Band bottom of a hexagonal array of antidots with plane group p6mm

A particle in the infinite continuum has H = −∇²/(4π²) + V. The cell is spanned by two unit vectors 120° apart. With centres in fractional coordinates, V = 1 in a disc of radius 0.42 centred at (0, 0); and V = 0 elsewhere. Bound its least energy E₀.

Bounds are rounded outwards (lower ones down, upper ones up), and each term in a sum's upper bound is rounded up. Percentage widths come from the printed numbers.

The discs fill f = π×0.42²/(√3/2) ≈ 0.639908 of the cell. So ⟨V⟩ ≈ 0.639908, its variance is σ² ≈ 0.2304, and 0 ≤ E₀ ≤ 0.6400. Wave vectors are listed in the reciprocal basis, so exp(2πi G·r) is periodic for integers G = (h, j), and |G|² = (4/3)[h² + hj + j²]. The ground state is periodic, and every wave but the constant has kinetic energy t = |G|² ≥ 4/3. Temple's bound is ⟨V⟩ − σ²/(4/3 − ⟨V⟩) ≥ 0.307. Capping all those t at 4/3 lowers H to 4/3 + V minus 4/3 times the projector on the constant. So E is a lower bound if 4/3 + V − E is positive, with harmonic mean at least 4/3. At E = 0.4539 that mean is 1/(0.639908/(4/3 + 0.5461) + 0.360092/(4/3 − 0.4539)) ≈ 1.33344.

The Fourier coefficients are V(G) = V f F S, where F = 2J₁(x)/x at x = 2π|G| × radius, and S is the mean of exp(−2πi G·r) over the centres. Let w sum |V(G)|² over a set of equivalent G, so that by Parseval the w total σ². Off the constant, H ≥ t, so by the Schur complement any E below 4/3 with Σ w/(t − E) ≤ ⟨V⟩ − E is a lower bound. Try E = 0.4904, with F and w calculated from unrounded values:

G | count | t | x | F | S | w | w/(t − 0.4904) ≤
(1, 0) | 6 | 4/3 | 3.05 | 0.211 | 1 | 0.10924 | 0.12960
(1, 1) | 6 | 4 | 5.28 | −0.131 | 1 | 0.04215 | 0.01201
(2, 0) | 6 | 16/3 | 6.09 | −0.084 | 1 | 0.01749 | 0.00362
(2, 1) | 12 | 28/3 | 8.06 | 0.060 | 1 | 0.01785 | 0.00202
(3, 0) | 6 | 12 | 9.14 | 0.050 | 1 | 0.00603 | 0.00053
(2, 2) | 6 | 16 | 10.56 | −0.017 | 1 | 0.000738 | 0.00005
(3, 1) | 12 | 52/3 | 10.99 | −0.032 | 1 | 0.00497 | 0.00030
(4, 0) | 6 | 64/3 | 12.19 | −0.034 | 1 | 0.00284 | 0.00014

The remaining 0.0291, or 13% of σ², has t ≥ 76/3 and adds at most 0.00118. The total, 0.14945, is under ⟨V⟩ − E ≥ 0.14950, so E₀ ≥ 0.4904, which beats 0.4539.

Now keep all waves below t = Λ, and write [g] for a function's matrix in them. Schur's bound subtracts ([V²] − [V]²)/(Λ − E) from [V]. Capping the kinetic energy at Λ replaces [V] by [1/(Λ + V − E)]⁻¹ − Λ + E, since a positive g is at least [1/g]⁻¹. Either way, E is a lower bound if t plus that matrix has no eigenvalue below E.

waves | Λ | Ritz (upper) | Schur | capped | width/(⟨V⟩ − E₀) | time
1 | 4/3 | 0.64 | 0.39 | 0.45 | 192% | 6 ms
7 | 4 | 0.565 | 0.516 | 0.524 | 41% | 7 ms
19 | 28/3 | 0.5457 | 0.5359 | 0.5367 | 9.1% | 17 ms
73 | 28 | 0.5415 | 0.5400 | 0.5401 | 1.4% | 24 ms
199 | 76 | 0.54109 | 0.54079 | 0.54079 | 0.30% | 0.1 s
595 | 676/3 | 0.541007 | 0.540947 | 0.540947 | 0.061% | 1.1 s

So 0.540947 ≤ E₀ ≤ 0.541007. From 73 waves on, the width falls about as Λ^−1.5. The Ritz state has kinetic energy 0.094, and 45% of its weight in the discs, which fill 64%.

Second-order perturbation theory has Σw/t ≈ 0.08193 + 0.01054 + 0.00328 + 0.00191 + 0.00050 + 0.00005 + 0.00029 + 0.00013, plus at most 0.00115. Its energy, in [0.5401, 0.5413], isn't placed on either side of E₀ by these bounds.

At other strengths:

V scaled by | ⟨V⟩ | capped, one wave | E₀ from 199 waves
−1 | −0.6399 | −0.7720 | [−0.72946, −0.72929]
0.25 | 0.1600 | 0.1486 | [0.15371, 0.15374]
1 | 0.6399 | 0.4539 | [0.54079, 0.54109]
4 | 2.5596 | 0.7435 | [1.3790, 1.3836]